Cutting a C₁₁H₁₁ anion with one heptagon into fragments: lower bounds in the Hubbard model

The neutral parent is C₁₁H₁₁, with the SMILES [CH2]C1=CC=C(C=C)C=CC1=C. Its 11 carbons, numbered in that order, have one π orbital each, and the 11 bonds are 1–2–…–7, 8–9–10–11, 2–10 and 5–8. The Hamiltonian is H = −t Σ hᵢⱼ + U Σ nᵢ↑nᵢ↓, where hᵢⱼ = Σσ (c†ᵢσ cⱼσ + h.c.) hops along a bond. Here t = 1 and U = 4, so energies are in units of t.

We bound E₀, the lowest energy of this finite lattice model with 12 π electrons, using interacting pieces of at most seven atoms.

Bounds are rounded outwards (lower ones down, upper ones up). Gaps and percentages come from the printed numbers.

From above, the best determinant found, which breaks spin symmetry with |n↑ − n↓| up to 0.88, gives −1.901 and a Lanczos vector of spin 0 over 213,444 determinants gives E₀ ≤ −3.450, with a hopping energy of −10.9. For a lower bound, put xᵢ = nᵢ − 1 and qᵢ = xᵢ²/2. Since Σxᵢ = 1, the on-site terms equal 4Σqᵢ + 2, and any multiple μ(Σxᵢ − 1) can be subtracted. If H is cut into pieces, E₀ is at least the sum of their lowest eigenvalues, each taken over all electron numbers N and spins S (Anderson's bound).

Start with the heptagons with linking pieces. A linking piece is a bond that those rings miss, with its neighbours if that makes at most six. Each term is shared equally among those of the four pieces that contain it. Here μ = 1.2, which leaves a constant of 3.2. Like pieces share a row.

piece | how many | N, S | energy ≥
−h₁₂ − 0.5h₂₃ − (1/3)h₂,₁₀ + 4q₁ + (4/3)(q₂ + q₁₀) + 2q₃ − 1.2x₁ − 0.4(x₂ + x₁₀) − 0.6x₃ | 2 | 4, 1 | −1.316
−0.5(h₂₃ + h₄₅ + h₅₈ + h₉,₁₀) − (1/3)h₂,₁₀ − (h₃₄ + h₈₉) + (4/3)(q₂ + q₁₀) + 2(q₃ + q₄ + q₅ + q₈ + q₉) − 0.4(x₂ + x₁₀) − 0.6(x₃ + x₄ + x₅ + x₈ + x₉) | 1 | 8, 1 | −3.350
−0.5(h₄₅ + h₅₈) − (h₅₆ + h₆₇) + 2(q₄ + q₅ + q₈) + 4(q₆ + q₇) − 0.6(x₄ + x₅ + x₈) − 1.2(x₆ + x₇) | 1 | 6, 0 | −1.947

So E₀ ≥ 3.2 − 2×1.316 − 3.350 − 1.947 = −4.729. The pieces' ground states disagree: ⟨h₂,₁₀⟩ is 0.46 in {1, 2, 3, 10} but 0.71 in {2, 3, 4, 5, 8, 9, 10} (the symmetry-averaged trial state has 0.62), and ⟨q₃⟩ is 0.034 in {1, 2, 3, 10} but 0.172 in {2, 3, 4, 5, 8, 9, 10} (the trial state has 0.132). Moving a little of a term to the piece where it contributes the higher energy raises the sum.

The next table tunes the shares, then adds a free-electron piece that spans the whole graph (its minimum is −Σ|one-electron levels|), and then lets overlapping pieces trade terms Sᵢ·Sⱼ, xᵢxⱼ and longer hops that cancel in the sum. Each entry has its own tuned μ. A piece that lies inside a larger one is dropped.

pieces | how many | atoms in each | equal | tuned | free piece | trades | gap/hopping energy | seconds
bonds | 11 | 2 | −10.004 | −9.847 | −6.926 | −6.926 | 32% | 1.7
stars (an atom and its neighbours) | 8 | 3–4 | −5.234 | −4.604 | −4.604 | −4.539 | 10% | 2.4
connected triples | 14 | 3 | −6.247 | −5.580 | −5.402 | −5.239 | 16% | 3.0
heptagons with linking pieces | 4 | 4–7 | −4.708 | −3.981 | −3.981 | −3.908 | 4.2% | 88
connected sets of four | 19 | 4 | −5.837 | −4.411 | −4.411 | −4.247 | 7.3% | 8.3
bonds with all their neighbours | 8 | 4–6 | −5.038 | −4.147 | −4.147 | −3.931 | 4.4% | 12

For the heptagons with linking pieces, the three steps remove 58%, 0% and 6% of the equal shares' gap.

Here is a whole certificate on the heptagons with linking pieces, with the shares from the column “tuned” rounded. Here μ = 0.98, which leaves a constant of 2.98. Copies are images under the symmetry (1↔11, 2↔10, 3↔9, 4↔8). A piece's slack is its mean in the symmetry-averaged trial state less its bound.

piece | copies | N, S | energy ≥ | slack
−h₁₂ − 0.5h₂₃ − 0.38h₂,₁₀ + 4q₁ + 3.33q₂ + 0.37q₃ + 0.02q₁₀ − 0.98x₁ − 0.88x₂ − 0.14x₃ | 2 | 4, 0 | −1.216 | 0.091
−0.5(h₂₃ + h₉,₁₀) − 0.24h₂,₁₀ − (h₃₄ + h₈₉) − 0.72(h₄₅ + h₅₈) + 0.65(q₂ + q₁₀) + 3.63(q₃ + q₉) + 3.58(q₄ + q₈) + 1.65q₅ − 0.1(x₂ + x₁₀) − 0.84(x₃ + x₉) − 0.88(x₄ + x₈) − 0.38x₅ | 1 | 7, 1/2 | −2.890 | 0.207
−0.28(h₄₅ + h₅₈) − (h₅₆ + h₆₇) + 0.42(q₄ + q₈) + 2.35q₅ + 4(q₆ + q₇) − 0.1(x₄ + x₈) − 0.6x₅ − 0.98(x₆ + x₇) | 1 | 5, 1/2 | −1.646 | 0.148

So E₀ ≥ 2.98 − 2×1.216 − 2.890 − 1.646 = −3.988. The slacks of all copies add up to 0.537, which is this certificate's gap up to rounding, and 39% of that lies in the piece on {2, 3, 4, 5, 8, 9, 10}. The best entry in the table of all the cuts gives −3.908 ≤ E₀ ≤ −3.450.